Proving the ground-state spin of an eight-site piece of the triangular lattice as the repulsion varies

The sites, with one orbital each, lie on a triangular grid:

 1
   2   3
 4       5   6
   7   8

The eight nearest-neighbour bonds are 1–2–3, 5–6, 7–8, 2–4, 3–5, 4–7 and 5–8. The Hamiltonian is H = −t Σ hᵢⱼ + U Σ nᵢ↑nᵢ↓ + V Σ (nᵢ − 1)(nⱼ − 1), where hᵢⱼ = Σσ (c†ᵢσ cⱼσ + h.c.) hops along a bond. Here t = 1 and V = 1 on the bonds, so energies are in units of t.

E(S) is the finite model's lowest energy with eight electrons and total spin S. Which spin is lowest at each point of 0 ≤ U ≤ 1?

Lower bounds are rounded down, intervals where the spin is proved are rounded inwards, and those that contain a crossing outwards. Percentages come from the printed intervals.

The one-electron levels are ±2.175, ±1.414, ±1.126 and 0 (twice), so eight free electrons leave an open shell, with two in the two orbitals at 0. Values on a grid prove nothing in between, but each E is a minimum of functions linear in U, and so is concave. It therefore lies above the chord through any two lower bounds, between their points, and below the straight line ⟨H(U)⟩ of any one trial state, whose slope is that state's number of doubly occupied sites. The lower bounds below come from verified Cholesky factorizations (the numbers of multiplets are 1764 for S = 0 and 2352 for S = 1; 22 s in all), and the lines from the lowest state at each point, rounded upwards.

U | E(0) ≥ | line above E(0) | E(1) ≥ | line above E(1) | other spins ≥
0 | −11.3650 | −11.3649 + 2.6135U | −11.2285 | −11.2284 + 2.0733U | −8.2425
0.3 | −10.6206 | −11.2576 + 2.1239U | −10.6180 | −11.2166 + 1.9958U | −7.8065
0.32 | −10.5782 | −11.2555 + 2.1169U | −10.5782 | −11.215 + 1.9905U | −7.7780
0.5 | −10.2028 | −11.2299 + 2.0544U | −10.2242 | −11.1952 + 1.9423U | −7.5251
1 | −9.2179 | −11.1038 + 1.886U | −9.2875 | −11.0908 + 1.8034U | −6.8564

The lines above E(1) from U = 0.5 and 1 meet at U ≈ 0.75162, at a height of −9.7353. The nearest rival chord, under E(0), is at −9.7072 there and clears both ends too, so S = 1 on that whole interval. Between U = 0.5 and 0.32, the chord under E(0) minus the line −11.1952 + 1.9423U above E(1) goes from 0.02125 to −0.004536, which gives S = 1 from 0.5 down to 0.352. The points were chosen one at a time, each near the middle of a long stretch that was still open. Using every interval's chords and the lines from its two ends, they decide this much:

point added | proved | share of the range left open
0 and 1 | S = 0 on (0, 0.2); S = 1 on (0.8, 1) | 60%
0.5 | S = 0 on (0, 0.22); S = 1 on (0.45, 1) | 23%
0.3 | S = 0 on (0, 0.315); S = 1 on (0.33, 1) | 1.5%
0.32 | S = 0 on (0, 0.319); S = 1 on (0.322, 1) | 0.30%

The singlet and the triplet cross somewhere in 0.319 ≤ U ≤ 0.322. At U = 0.32 their lines' slopes are 2.1169 and 1.9905, so raising U favours the triplet.